Uncertainty principles compared for a quadratic-plus-quartic potential on the half-line

(a) A particle on the half-line x > 0, with ψ(0) = 0, has H = −d²/dx² + V with V = 2x⁴ − x²/2 (ħ²/2m = 1). E₀ is its lowest energy. Find which inequalities for the kinetic energy T bound E₀, and how well.
(b) As in (a), with V = 9x⁴ − x²/2.

Bounds are rounded outwards (lower ones down, upper ones up). Gaps and percentages come from the rounded numbers as printed.

(a) Writing ψ = xf(x) makes f a radial function in 3 dimensions, with ∇²f = f″ + 2f′/x and weight x².

The radial field x^q has divergence (q + 2)x^(q − 1), so Cauchy–Schwarz gives 4T⟨x^(2q)⟩ ≥ (q + 2)²⟨x^(q − 1)⟩². The power means ⟨x^k⟩^(1/k) grow with k.

Hardy, q = −1. T ≥ (1/4)⟨1/x²⟩, so H ≥ U = 2x⁴ − x²/2 + 1/(4x²), and
  x²(U − 7/10) = 2x⁶ − x⁴/2 − 7x²/10 + 1/4 = 2x²(x² − 1/2)² + (3/2)(x² − 2/5)² + 1/100 ≥ 0
gives E₀ ≥ 7/10 = 0.7.

Coulomb, q = 0. With s = 1/⟨1/x⟩, T ≥ 1/s². But ⟨x²⟩ ≥ s² points the wrong way for −x²/2, so the minimum of 2s⁴ − s²/2 + 1/s², about 2.055, is not shown to be a bound.

Heisenberg, q = 1. With s = √⟨x²⟩, T ≥ 9/(4s²), while ⟨x⁴⟩ ≥ s⁴ and ⟨x²⟩ = s². So ⟨H⟩ ≥ F = 2s⁴ − s²/2 + 9/(4s²), and
  s²(F − 18/5) = 2s⁶ − s⁴/2 − 18s²/5 + 9/4 = 2s²(s² − 1)² + (7/2)(s² − 4/5)² + 1/100 ≥ 0
gives E₀ ≥ 18/5 = 3.6.

Upper bound. The mean energy of any trial state is at least E₀. The state f = e^(−ax²/2) has ⟨xⁿ⁺²⟩/⟨xⁿ⟩ = (n + 3)/(2a), and kinetic energy 3a/2. So ⟨H⟩ = 3a/2 + 15/(2a²) − 3/(4a), which has a minimum near a = 2.08, and a = 2 gives E₀ ≤ 3 + 15/8 − 3/8 = 9/2 = 4.5.

A more flexible state does better. Take f = (1 + x²)φ with φ = e^(−3x²/2), so that f′/φ = −3x³ − x. Averaging over the normalized φ², ⟨xⁿ⁺²⟩/⟨xⁿ⟩ = (n + 3)/6, so ⟨x²⟩ = 1/2, ⟨x⁴⟩ = 5/12, ⟨x⁶⟩ = 35/72 and ⟨x⁸⟩ = 35/48. Then
  norm = ⟨x⁴ + 2x² + 1⟩ = 5/12 + 1 + 1 = 29/12
  kinetic = ⟨9x⁶ + 6x⁴ + x²⟩ = 35/8 + 5/2 + 1/2 = 59/8
  potential = ⟨2x⁸ + 7x⁶/2 + x⁴ − x²/2⟩ = 35/24 + 245/144 + 5/12 − 1/4 = 479/144
and E₀ ≤ (59/8 + 479/144)/(29/12) = 1541/348 < 4.4282.

So 3.6000 ≤ E₀ ≤ 4.4282, a gap of 19% of the zero-point energy (4.45). Numerically (uncertified) E₀ ≈ 4.42208. On the same scale the lower bounds 0.7000 and 3.6000 miss it by 84% and 18%, and the upper bounds 4.5000 and 4.4282 by 1.8% and 0.14%.

(b) Hardy, q = −1. T ≥ (1/4)⟨1/x²⟩, so H ≥ U = 9x⁴ − x²/2 + 1/(4x²), and
  x²(U − 23/16) = 9x⁶ − x⁴/2 − 23x²/16 + 1/4 = (x² − 1/4)²(9x² + 4) ≥ 0
gives E₀ ≥ 23/16 > 1.437.

Coulomb, q = 0. With s = 1/⟨1/x⟩, T ≥ 1/s². But ⟨x²⟩ ≥ s² points the wrong way for −x²/2, so the minimum of 9s⁴ − s²/2 + 1/s², about 3.738, is not shown to be a bound.

Heisenberg, q = 1. With s = √⟨x²⟩, T ≥ 9/(4s²), while ⟨x⁴⟩ ≥ s⁴ and ⟨x²⟩ = s². So ⟨H⟩ ≥ F = 9s⁴ − s²/2 + 9/(4s²), and
  s²(F − 259/40) = 9s⁶ − s⁴/2 − 259s²/40 + 9/4 = (s² − 1/2)²(9s² + 599/80) + (81/80)(s² − 11/18)² ≥ 0
gives E₀ ≥ 259/40 = 6.475.

Upper bound. The state f = e^(−ax²/2) has ⟨xⁿ⁺²⟩/⟨xⁿ⟩ = (n + 3)/(2a), and kinetic energy 3a/2. So ⟨H⟩ = 3a/2 + 135/(4a²) − 3/(4a), which has a minimum near a = 3.51, and a = 7/2 gives E₀ ≤ 21/4 + 135/49 − 3/14 = 1527/196 < 7.791.

A more flexible state does better. Take f = (1 + 4x²/3)φ with φ = e^(−5x²/2), so that f′/φ = −20x³/3 − 7x/3. Averaging over the normalized φ², ⟨xⁿ⁺²⟩/⟨xⁿ⟩ = (n + 3)/10, so ⟨x²⟩ = 3/10, ⟨x⁴⟩ = 3/20, ⟨x⁶⟩ = 21/200 and ⟨x⁸⟩ = 189/2000. Then
  norm = ⟨16x⁴/9 + 8x²/3 + 1⟩ = 4/15 + 4/5 + 1 = 31/15
  kinetic = ⟨400x⁶/9 + 280x⁴/9 + 49x²/9⟩ = 14/3 + 14/3 + 49/30 = 329/30
  potential = ⟨16x⁸ + 208x⁶/9 + 23x⁴/3 − x²/2⟩ = 189/125 + 182/75 + 23/20 − 3/20 = 1852/375
and E₀ ≤ (329/30 + 1852/375)/(31/15) = 11929/1550 < 7.697.

So 6.475 ≤ E₀ ≤ 7.697, a gap of 16% of the zero-point energy (7.69). Numerically (uncertified) E₀ ≈ 7.6853. On the same scale the lower bounds 1.437 and 6.475 miss it by 81% and 16%, and the upper bounds 7.791 and 7.697 by 1.4% and 0.15%.